The vorticity at which a superconducting disc nucleates in a non-uniform field

The linearized Ginzburg–Landau operator H = (−i∇ − A)² acts on the continuum disc r < 1, with ∂ψ/∂r = 0 at r = 1. The field is B = −4 + 8r², plus a line of 0.5 flux quanta at the centre, where ψ vanishes, so A_φ = 0.5/r − 2r + 2r³. Which angular factor e^(imφ) has the lowest level E, and what is E?

Bounds are rounded outwards (lower ones down, upper ones up). Gaps come from the printed numbers.

The enclosed flux is Φ = 0.5 − 2r² + 2r⁴ quanta, and sector m has the potential (m − Φ)²/r². Since 0 ≤ Φ ≤ 0.5, any m < 0 or m > 1 has a higher potential everywhere than the nearer of those two, and can't be lowest. Put x = r² and write the radial function as r^|m − 0.5| f(x). For f > 0 obeying the boundary conditions, a sector's lowest level lies within the range of Hf/f (Barta). When its numerator and denominator are expanded in x^j(1 − x)^(n − j), with n the larger degree, Hf/f is a weighted mean of the ratios of their coefficients. Numerical solutions suggest separating the sectors at 1.8.

m = 0: Hf = −4x f″ − 6f′ − (2 − 6x + 8x² − 4x³)f, with f′(1) = −(1/4)f(1).
  f = 5 − x, f′ = −1,
  Hf/f = (−4 + 32x − 46x² + 28x³ − 4x⁴)/(5 − x).
The ratios are −4/5 ≈ −0.80, 16/19 ≈ 0.84, 26/27 ≈ 0.96, 16/17 ≈ 0.94, 6/4 ≈ 1.50, all below 1.8.

m = 1: Hf = −4x f″ − 6f′ + (2 + 2x − 8x² + 4x³)f, with f′(1) = −(1/4)f(1).
  f = 9 − x², f′ = −2x,
  Hf/f = (18 + 38x − 74x² + 34x³ + 8x⁴ − 4x⁵)/(9 − x²).
The ratios are 18/9 ≈ 2.00, 128/45 ≈ 2.84, 258/89 ≈ 2.90, 220/87 ≈ 2.53, 96/42 ≈ 2.29, 20/8 ≈ 2.50, all above 1.8.

So the ground state has m = 0. Polynomials fitted to flatten Hf/f about the numerical energies, checked exactly, for it and for m = 1, which lies about 1.72 higher:
degree | E ≥ | E ≤ | m = 1 level ≥ | ≤ | E's gap/splitting | seconds
3 | 0.63 | 0.98 | 2.38 | 2.69 | 0.20 | 0.009
4 | 0.792 | 0.826 | 2.5279 | 2.5330 | 0.020 | 0.009
6 | 0.80927 | 0.80999 | 2.53035 | 2.53083 | 4.2e-4 | 0.02
8 | 0.8096282 | 0.8096355 | 2.53059005 | 2.53059030 | 4.2e-6 | 0.02

The candidate sectors' lowest levels are about 0.810 (m = 0) and 2.531 (m = 1).

The lowest sector as B is scaled, with the flux line fixed:
factor | m | lower | upper
0.3 | 0 | 1.1268 | 1.1269
0.55 | 0 | 0.9773 | 0.9774
0.85 | 0 | 0.8510 | 0.8511
1 | 0 | 0.8096 | 0.8097
1.1 | 0 | 0.7901 | 0.7902
So E is lower at factor 0.55 than at 0.3, although the field is stronger.